Bound states of a network with three attractive vertices and one lead

The wires are AB, AH, AL, BD, BE, CE, DF, EG, GH, GJ, HK, IL of length 1; AC, HI of length 2. A half-infinite lead starts at A. A continuous ψ has the energy ∫ψ′² + Σαψ(vertex)², with α = −1 at D, H and L; α = 0 at A, B, E, F, G and K; α = 2 at C, I and J. Count the levels λ = −κ² below the continuum, and bound them.

Bounds on λ and κ are rounded outwards (lower ones down, upper ones up), and for the supersolution κ coth κℓ is rounded down and κ/sinh κℓ up. Percentages and factors come from the printed bounds, and are rounded up.

For given vertex values, named after the vertices, the least energy is approached with ψ linear on the wires and nearly constant on the leads:

7A²/2 + 3B² + 7C²/2 + D² + 3E² + F² + 3G² + 5H²/2 + 7I²/2 + 3J² + K² + L² − 2AB − AC − 2AH − 2AL − 2BD − 2BE − 2CE − 2DF − 2EG − 2GH − 2GJ − HI − 2HK − 2IL
= (F − D)² + 3(J − G/3)² + (K − H)² + (7/2)(C − A/7 − 2E/7)² + (8/3)(G − 3E/8 − 3H/8)² + (7/2)(I − H/7 − 2L/7)² + (5/7)(L − 7A/5 − H/5)² + (41/40)(H − 48A/41 − 15E/41)² + (179/287)(A − 287B/179 − 167E/179)² + (297/179)(E − 346B/297)² − (254/297)(B + 297D/254)² + (297/254)D².

With one negative square, there is exactly one negative level.

Cutting every wire at its midpoint lowers all levels, and forcing ψ = 0 at a vertex's neighbours raises the lowest. Either way, each attractive vertex is left at the centre of a star, whose κ solves one equation.

vertex | cut star | pinned star
D, L | κ[2 tanh(κ/2)] = 1, κ ≤ 1.044 | unbound: Σ1/ℓ = 2 ≥ 1
H | κ[3 tanh(κ/2) + tanh(κ)] = 1, κ ≤ 0.656 | unbound: Σ1/ℓ = 7/2 ≥ 1

So λ₁ ≥ −1.09. No pinned star binds, though the network does.

For given vertex values, the least energy plus κ²∫ψ² is a quadratic form. Its matrix Q has the diagonal α + κ×(leads) + Σκ coth κℓ and the off-diagonals −κ/sinh κℓ. At κ = 0.55, (κ coth κℓ, κ/sinh κℓ) is (1.098, 0.952) for ℓ = 1; (0.687, 0.412) for ℓ = 2. Rounded down and applied to (15, 38, 6, 100, 16, 87, 10, 13, 6, 4, 12, 17), Q gives

A: 4.531×15 − 0.952×(38 + 13 + 17) − 0.412×6 = 0.757
B: 3.294×38 − 0.952×(15 + 100 + 16) = 0.46
C: 3.785×6 − 0.412×15 − 0.952×16 = 1.298
D: 1.196×100 − 0.952×(38 + 87) = 0.6
E: 3.294×16 − 0.952×(38 + 6 + 10) = 1.296
F: 1.098×87 − 0.952×100 = 0.326
G: 3.294×10 − 0.952×(16 + 13 + 4) = 1.524
H: 2.981×13 − 0.952×(15 + 10 + 12) − 0.412×6 = 1.057
I: 3.785×6 − 0.412×13 − 0.952×17 = 1.17
J: 3.098×4 − 0.952×10 = 2.872
K: 1.098×12 − 0.952×13 = 0.8
L: 1.196×17 − 0.952×(15 + 6) = 0.34

Such a positive vector with no negative row (a supersolution) makes Q positive semidefinite, so λ₁ ≥ −0.3025. In general Q has one negative pivot for each level below −κ². Take the pivots from A to L.

At κ = 0.537 they are 4.50, 3.08, 3.73, 0.893, 2.63, 0.037, 2.57, 1.95, 3.68, 2.63, 0.597, 0.055, and at 0.536 the negative one is L's −0.014, so −0.2884 ≤ λ₁ ≤ −0.2872.

Against that upper bound, κ² of the deepest cut star overstates the binding energy by at most a factor of 3.8, and the supersolution, with κ set just above the numerical ground state's, overstates it by at most 5.4%.

With R the inverse of the zero-energy form's matrix, changing one α by −1/Rᵥᵥ makes that form singular, and a level passes through zero.

vertex | α | Rᵥᵥ | the count becomes
A | 0 | 632/297 | 2 for α < −297/632 ≈ −0.470
B | 0 | 0 | 1 for every α
C | 2 | 14/33 | 2 for α < −5/14 ≈ −0.357
D | −1 | 254/297 | 2 for α < −551/254 ≈ −2.17
E | 0 | 179/297 | 2 for α < −297/179 ≈ −1.66
F | 0 | 551/297 | 2 for α < −297/551 ≈ −0.539
G | 0 | 4/3 | 2 for α < −3/4
H | −1 | 49/11 | 2 for α < −60/49 ≈ −1.22
I | 2 | 401/297 | 2 for α < 505/401 ≈ 1.26
J | 2 | 13/27 | 2 for α < −1/13 ≈ −0.0769
K | 0 | 60/11 | 2 for α < −11/60 ≈ −0.183
L | −1 | 196/27 | 2 for α < −223/196 ≈ −1.14